Quantum Max Cut on an open chain of 16

On 16 qubits, hᵢⱼ = (1 − SWAPᵢⱼ)/2 projects on a singlet. Bound the top eigenvalue λ of Σ hᵢⱼ over the 15 edges 1–2, 2–3, 3–4, 4–5, 5–6, 6–7, 7–8, 8–9, 9–10, 10–11, 11–12, 12–13, 13–14, 14–15, 15–16.

Bounds are rounded outwards (lower ones down, upper ones up). Percentages come from the printed bounds, and the share of λ that the matching achieves is rounded down.

Any state's score bounds λ from below. A maximum cut, {1,3,5,7,9,11,13,15} | {2,4,6,8,10,12,14,16}, takes every edge, and scores 15/2 as a product state. Singlets on the matching 1–2, 3–4, 5–6, 7–8, 9–10, 11–12, 13–14, 15–16 leave 1/4 on the other edges, and score 8 + 7/4 = 9.75.

From above, a star of d edges has Σh ≤ (d+1)/2, so the positive parts of 2⟨h⟩ − 1 form a fractional matching. Its dual, yᵢ + yⱼ ≥ 1 with y = 1 on {1,3,5,7,9,11,13,15} (0 elsewhere), gives λ ≤ (15 + 8)/2 = 11.5.

Squares of Hermitian operators are nonnegative, and expand by h² = h and {hᵢⱼ, hᵢₖ} = (hᵢⱼ + hᵢₖ − hⱼₖ)/2. Images are under (1 16)(2 15)(3 14)(4 13)(5 12)(6 11)(7 10)(8 9).
  (3 − 2(h₁,₂ + h₂,₃))² = 9 − 6(h₁,₂ + h₂,₃) − 2h₁,₃, weight 6, 2 images
  (3 − 2(h₃,₄ + h₄,₅))² = 9 − 6(h₃,₄ + h₄,₅) − 2h₃,₅, weight 6, 2 images
  (4 − 3h₅,₆ − 2h₆,₇)² = 16 − 12h₅,₆ − 9h₆,₇ − 3h₅,₇, weight 3, 2 images
  (4 − 2h₆,₇ − 3h₇,₈)² = 16 − 9h₆,₇ − 12h₇,₈ − 3h₆,₈, weight 1, 2 images
  (4 − 3h₇,₈ − 2h₈,₉)² = 16 − 12h₇,₈ − 9h₈,₉ − 3h₇,₉, weight 2, 2 images
The weighted sum is ≥ 0, with constant 2×6×9 + 2×6×9 + 2×3×16 + 2×16 + 2×2×16 = 408. Dropping non-edges, each coefficient of −h should reach 36:
  1–2, 15–16: 6×6 = 36
  2–3, 14–15: 6×6 = 36
  3–4, 13–14: 6×6 = 36
  4–5, 12–13: 6×6 = 36
  5–6, 11–12: 3×12 = 36
  6–7, 10–11: 3×9 + 9 = 36
  7–8, 9–10: 12 + 2×12 = 36
  8–9: 2×2×9 = 36
So λ ≤ 408/36 < 11.3334.

Diagonalization certifies 10.6617 ≤ λ ≤ 10.6618. Measured from the lower end, the stars are 7.9% off and these squares 6.3%. At level k of a hierarchy, a semidefinite program finds the best sum of squares of degree-k polynomials in Paulis or swaps:
  Pauli level 1 (64 moments): λ ≤ 15.0001, 41% off
  swap level 1 (2836 moments, 8 s): λ ≤ 10.7847, 1.2% off
  Pauli level 2 (2836 moments, 12 s): λ ≤ 10.6647, 0.028% off

Uncertified ⟨h⟩ at swap level 1 (in brackets, the top eigenstate), for one edge of each symmetry class: 0.88 (0.90) on 1–2, 0.57 (0.54) on 2–3, 0.79 (0.82) on 3–4, 0.63 (0.58) on 4–5, 0.78 (0.79) on 5–6, 0.64 (0.60) on 6–7, 0.78 (0.79) on 7–8, 0.64 (0.60) on 8–9. The relaxation puts 4.006 on the 10 pairs within {1…5}, where a total spin ≥ 1/2 allows (5 − 1)(5 + 3)/8 = 4. That constraint with its symmetry images gains almost nothing.

By the printed squares alone, the matching achieves 9.75/11.3334 ≥ 86.0% of λ.